Free energy of the spin-½ anisotropic XY ferromagnet in a field on the medial trellis lattice at T = 6

The infinite medial trellis lattice has sites A to E in each cell (x,y). The bonds are A–B, A–B(1,0), A–D(1,−1), A–E(0,−1), B–C, B–C(−1,0), C–D, C–E, D–E, D–E(−1,0) and their translates, where a bare letter means cell 0. Each site has Pauli matrices X, Y, Z, and H is the sum of −2 XᵢXⱼ − YᵢYⱼ over bonds and −Zᵢ over sites. Bound f = −T ln tr e^(−H/T) per site.

Bounds are rounded outwards (lower ones down, upper ones up). Gaps and their scale Δ come from the printed numbers, and Δ is rounded up.

Cover the lattice with copies of a tile of N sites. The product of their Gibbs states gives Nf ≤ −T ln tr e^(−H_tile/T) + ⟨cut bonds⟩ (Gibbs–Bogoliubov). For a lower bound, put bonds related by H's symmetries in one class, and divide each coupling in the tile by the share of its class that the tiles keep. H is then the mean of that tiling's symmetric images, and as f is concave in H, Nf is at least the scaled tile's free energy.

The tile 1 = A, 2 = B, 3 = C, 4 = D, 5 = E has the trace e^(1.91) + e^(1.84) + e^(1.40) + e^(1.32) + e^(1.01) + … ≈ 49.31, and the cut bonds average zero, so f ≤ −4.6777. Scaling 1–2, 2–3, 3–4, 3–5, 4–5 by 2 makes the trace e^(3.67) + e^(3.54) + e^(2.59) + e^(2.41) + e^(2.07) + … ≈ 139.04, so f ≥ −5.9218.

These are the bounds from the most compact tiles found, with times that leave out that search.
N | bonds kept | f ≥ | f ≤ | time
5 | 5 of 10 | −5.9218 | −4.6777 | 0.02 s
10 | 14 of 20 | −5.5057 | −4.8596 | 0.6 s

Now order the sites by y, then x, then letter. Give each a shield, a few earlier sites, and let h be its bonds to earlier sites plus its field. By strong subadditivity, f is at least the mean over sites of ⟨h⟩ − T[S(site and shield) − S(shield)]. Each term alone is at least −T ln λmax(R), where R is e^(−h/T) traced over the site.
A has the earlier neighbours D(1,−1), E(0,−1), and R has eigenvalues 2.028, 2.144, 2.496, 2.612. Its shield then grows by A(−1,0), C(−1,0).
B has the earlier neighbours A, C(−1,0), A(−1,0), and R has eigenvalues 2.164 (×2), 2.176 (×2), 2.323, 2.354, 3.232, 3.237. Its shield then grows by E(−1,0).
C has the earlier neighbour B, and R has eigenvalues 2.164, 2.176. Its shield then grows by E(−1,0), A, D(2,−1).
D has the earlier neighbours C, E(−1,0), and R has eigenvalues 2.028, 2.144, 2.496, 2.612. Its shield then grows by D(−1,0), E(−2,0).
E has the earlier neighbours D, C, and R has eigenvalues 2.028, 2.144, 2.496, 2.612. Its shield then grows by A, E(−1,0).
So −(6/5) ln(2.612 × 3.237 × 2.176 × 2.612 × 2.612) gives f ≥ −5.80. The Markov entropy decomposition instead minimizes that mean over density matrices that agree wherever their images under H's symmetries overlap, with shields grown to k sites. Its gap to the best tiling's f ≤ −4.8596 is given relative to Δ = 1.05, the most that the best lower bound lets f lie below −T ln 2.
k | unknown averages | f ≥ | gap/Δ | time
1 | 79 | −5.4379 | 55% | 0.3 s
2 | 89 | −5.3937 | 51% | 0.3 s
3 | 238 | −5.2777 | 40% | 0.4 s
4 | 1105 | −5.2010 | 33% | 4 s

These are some uncertified averages in the density matrices that attain those bounds.
average | k = 1 | k = 2 | k = 4
⟨XX⟩ on A, B | 0.553 | 0.593 | 0.463
⟨YY⟩ on A, B | 0.129 | 0.089 | 0.124
⟨XX⟩ on A, D(1,−1) | 0.506 | 0.463 | 0.459
⟨YY⟩ on A, D(1,−1) | 0.148 | 0.156 | 0.140
⟨XX⟩ on D, E | 0.510 | 0.480 | 0.442
⟨YY⟩ on D, E | 0.144 | 0.152 | 0.141
⟨Z⟩ on A | 0.113 | 0.114 | 0.123
⟨Z⟩ on B | 0.121 | 0.112 | 0.123
⟨Z⟩ on D | 0.120 | 0.123 | 0.123

With translations as the only lattice symmetry, k = 3 gives −5.3165. For comparison, the high-temperature series −T ln 2 − (11/2)T⁻¹ − (18/5)T⁻² + (731/60)T⁻³ is no bound. It is set beside the bounds on f here.
T | k = 3 ≥ | tiles ≤ | series
24 | −16.892 | −16.806 | −16.870
12 | −8.849 | −8.664 | −8.794
6 | −5.278 | −4.859 | −5.119
3 | −4.259 | −3.410 | −3.862
3/2 | −4.195 | −3.099 | −2.697